Bosons at fillings 1/2, 2 and 10 of the lowest Landau level, with V₀ = 1, V₂ = 0.3 and V₆ = 0.2

Spinless bosons on the infinite plane are confined to the lowest Landau level, with ν particles per flux quantum. A pair with relative angular momentum m costs Vₘ, with V₀ = 1, V₂ = 0.3 and V₆ = 0.2, and all others zero. We bound e, the least energy per particle, in this projected model.

Bounds are rounded outwards: lower ones down, and upper ones (the trial states' energies) up. Gaps and percentages come from the printed numbers.

The guiding centres Rⱼ have a structure factor s = ⟨|Σⱼ exp(ik·Rⱼ)|²⟩/N ≥ 0, averaged over angles and without the mean density's peak. Write x = k² and [f] = ∫s f exp(−x/2) dx. A particle has on average aₘ = 2ν − 2(−1)ᵐ + [Lₘ] ≥ 0 partners of relative angular momentum m, with Laguerre's Lₘ(x). The statistics make aₘ = 0 for odd m. With U = L₀ + 0.3L₂ + 0.2L₆ = 3/2 − (9/5)x + (33/20)x² − (2/3)x³ + (1/8)x⁴ − (1/100)x⁵ + (1/3600)x⁶, e = ½ΣVₘaₘ = 1.5ν − 1.5 + [U]/2. Since s ≥ 0, any W ≤ U has [W] ≤ [U]. A certificate is a W whose moment the constraints bound from below. Interval arithmetic proves each inequality for all x > 0.

ν = 1/2.
W = −0.462L₁ + 0.005L₂ − 0.084L₃ + 0.011L₅ + 0.199L₆ = −0.331 − 0.545x + 2.848x²/2 − 4.006x³/6 + 3.04x⁴/24 − 1.205x⁵/120 + 0.199x⁶/720 ≤ U

x | 0.5 | 1 | 2 | 3.1 | 4 | 7 | 10 | 14.3
U | 0.9367 | 0.7986 | 0.8644 | 0.8435 | 0.9311 | 5.819 | 9.611 | −13.72
W | −0.3234 | −0.0028 | 0.6567 | 0.8421 | 0.8184 | 4.494 | 7.841 | −13.84

So [W] = 1.478 + 0.662ν + 0.005a₂ + 0.199a₆, and e ≥ −0.75 + 0.9045 = 0.1545.

ν = 2.
W = −0.45L₁ − 0.08L₃ + 0.01L₅ + 0.2L₆ = −0.32 − 0.56x + 2.86x²/2 − 4.02x³/6 + 3.05x⁴/24 − 1.21x⁵/120 + 0.2x⁶/720 ≤ U

x | 0.5 | 1 | 2 | 3.1 | 4 | 7 | 10 | 14.3
U | 0.9367 | 0.7986 | 0.8644 | 0.8435 | 0.9311 | 5.819 | 9.611 | −13.72
W | −0.3186 | −0.0027 | 0.6484 | 0.8225 | 0.7858 | 4.357 | 7.358 | −15.26

So [W] = 1.44 + 0.64ν + 0.2a₆, and e ≥ 1.5 + 1.36 = 2.86.

ν = 10. Use the same certificate.

So [W] = 1.44 + 0.64ν + 0.2a₆, and e ≥ 13.5 + 3.92 = 17.42.

From above, a condensate with one vortex in each cell of area 2π has e = νΣU(G²) exp(−G²/2), over all reciprocal vectors. The triangular lattice's first shells, of six each, have G² = 4π/√3 times 1, 3 and 4, where U = 6.527, 2609 and 33800. The table sums all shells, unrounded, and its rectangular lattice is the best of 93 shapes tried. Laughlin's 1/p state has aₘ = 0 for m < p, so its energy is at most the largest that the constraints then allow.

State | ν = 1/2 | ν = 2 | ν = 10
triangular vortex lattice | 1.469 | 5.88 | 29.37
square vortex lattice | 1.177 | 4.71 | 23.53
rectangular vortex lattice, sides 1 : √3.25 | 0.966 | 3.87 | 19.31
Laughlin fluid | 1.297 (1/2) | – | –
domains of Laughlin's 1/2 and a vortex lattice | – | 4.24 (lattice at ν = 9/4) | –

Optimized lower bounds follow, first from the pair constraints up to a given m, and last with one group of them left out.

Constraints | ν = 1/2 | ν = 2 | ν = 10 | Time
m ≤ 6 | 0.159 | 2.91 | 17.63 | 0.02 s
m ≤ 7 | 0.176 | 2.92 | 17.64 | 0.02 s
m ≤ 11 | 0.177 | 2.94 | 17.74 | 0.03 s
m ≤ 15 | 0.178 | 2.94 | 17.75 | 0.04 s
m ≤ 19 | 0.178 | 2.94 | 17.75 | 0.05 s
m ≤ 19 without the statistics' zeros | 0 | 1.42 | 12.78 | –
m ≤ 19 without aₘ ≥ 0 | −0.368 | 2.26 | 16.30 | –

With gaps relative to the best trial energy:
At ν = 1/2, 0.178 ≤ e ≤ 0.966 (82%).
At ν = 2, 2.94 ≤ e ≤ 3.87 (24%).
At ν = 10, 17.75 ≤ e ≤ 19.31 (8.1%).

The first amplitudes at the relaxations' optima are uncertified, and 0 means under 0.0005.

m | 0 | 2 | 4 | 6
ν = 1/2: aₘ with pair constraints | 0.36 | 0 | 6.99 | 0
in the best trial state | 1.36 | 1.66 | 3.63 | 0.35
ν = 2: aₘ with pair constraints | 4.49 | 4.68 | 18.67 | 0
in the best trial state | 5.45 | 6.65 | 14.53 | 1.41
ν = 10: aₘ with pair constraints | 26.37 | 30.49 | 79.49 | 0
in the best trial state | 27.23 | 33.27 | 72.67 | 7.04